The magnetization curve of the spin-½ Heisenberg diamond chain

Each cell n ∈ ℤ has spins aₙ, bₙ and cₙ of length ½ (ħ = 1), and

H = H₀ − h Sᶻ_total, with H₀ = Σₙ [aₙ·bₙ + aₙ·cₙ + bₙ·aₙ₊₁ + cₙ·aₙ₊₁ + 2 bₙ·cₙ].

Bound M, the ground state's Sᶻ per cell, for h ≥ 0.

Bounds on energies, M and h are rounded outwards (lower ones down, upper ones up).

Let e(h) be the ground-state energy per cell. At h = 3, the translates of

K = a₁·b₁ + a₁·c₁ + b₁·a₂ + c₁·a₂ + 2 b₁·c₁ − 1.5 aᶻ₁ − 1.5 aᶻ₂ − 3 bᶻ₁ − 3 cᶻ₁

add up to H. The sectors of K begin at 6 for total Sᶻ = −2 (1 state), 0 for −1 (4), −2.386 for 0 (6), −3 for 1 (4) and −3 for 2 (1). So e(3) ≥ −3.

Below, L ≤ e comes in the same way from clusters of up to ten spins, with the best added operator that cancels between translates. A matrix-product state with ⟨H₀⟩ ≤ ε and magnetization m (both rounded safely) gives e ≤ U = ε − hm, rounded up. Reversing all spins shows that M ≥ 0 for h > 0. A ground state at h is a trial state at h′, so (h′ − h)M ≤ U(h) − L(h′), and the best h′ on each side gives the last column. A cluster certificate proves M = 1.5 for h > 3.001.

h | ε | m | U | L | proved M
0 | −1.49999 | 0.5 | −1.49999 | −1.50001 | within ±0.51
0.25 | −1.49999 | 0.5 | −1.62499 | −1.62501 | 0.49992 to 0.50001
0.5 | −1.49999 | 0.5 | −1.74999 | −1.75001 | 0.49996 to 0.50001
0.75 | −1.49999 | 0.5 | −1.87499 | −1.87501 | 0.49997 to 0.50001
1 | −1.49999 | 0.5 | −1.99999 | −2.00001 | 0.49998 to 0.50001
1.25 | −1.49999 | 0.5 | −2.12499 | −2.12501 | 0.49998 to 0.50001
1.5 | −1.49999 | 0.5 | −2.24999 | −2.25001 | 0.49998 to 0.50001
1.75 | −1.49999 | 0.5 | −2.37499 | −2.37501 | 0.49998 to 0.50001
2 | −1.49999 | 0.5 | −2.49999 | −2.50001 | 0.49999 to 0.50001
2.25 | −1.49999 | 0.5 | −2.62499 | −2.62501 | 0.49999 to 0.50002
2.5 | −1.49999 | 0.5 | −2.74999 | −2.75001 | 0.49999 to 0.50002
2.75 | −1.49999 | 0.5 | −2.87499 | −2.87501 | 0.49999 to 0.50004
3 | −1.49999 | 0.5 | −2.99999 | −3 | 0.49 to 1.5
3.25 | 1.5 | 1.5 | −3.375 | −3.375 | 1.5

The trial energy −1.49999 − 0.5h exceeds L(0) by at most 0.00002 and L(3) by at most 0.00001, so 0.5 − 0.00002/h ≤ M ≤ 0.5 + 0.00001/(3 − h) in between. For 0.75 ≤ h ≤ 2.25, this keeps M within 0.49997 to 0.50002, where 1/2 is 1/3 of saturation. The trial state at h = 0 has, averaged over n, ⟨aᶻₙ⟩ = 0.500, ⟨bᶻₙ⟩ = 0.000, ⟨cᶻₙ⟩ = 0.000, ⟨aₙ·bₙ⟩ = 0.000, ⟨aₙ·cₙ⟩ = 0.000, ⟨bₙ·aₙ₊₁⟩ = 0.000, ⟨cₙ·aₙ₊₁⟩ = 0.000 and ⟨bₙ·cₙ⟩ = −0.750.

At h = 1.5, the rows 0 and 3 give (−1.50001 + 2.24999)/1.5 ≤ M ≤ (−2.24999 + 3)/1.5.

The rounded table can't prove an exactly flat plateau, but it limits how wide one can be. A state of magnetization M has ⟨H₀⟩ ≥ L + hM for every row of the first table. To be a ground state it must lie at or below every trial energy, which is possible only between the fields listed here for chosen values of M.

M | ⟨H₀⟩ ≥ | lowest h | highest h
0 | −1.50001 | 0 | (−1.49999 + 1.50001)/0.5 ≤ 0.01
1/2 | −1.5 | 0 | (1.5 + 1.5)/(1.5 − 0.5) ≤ 3.00
1 | 0 | (0 + 1.49999)/(1 − 0.5) ≥ 2.99 | (1.5 − 0)/(1.5 − 1) ≤ 3.00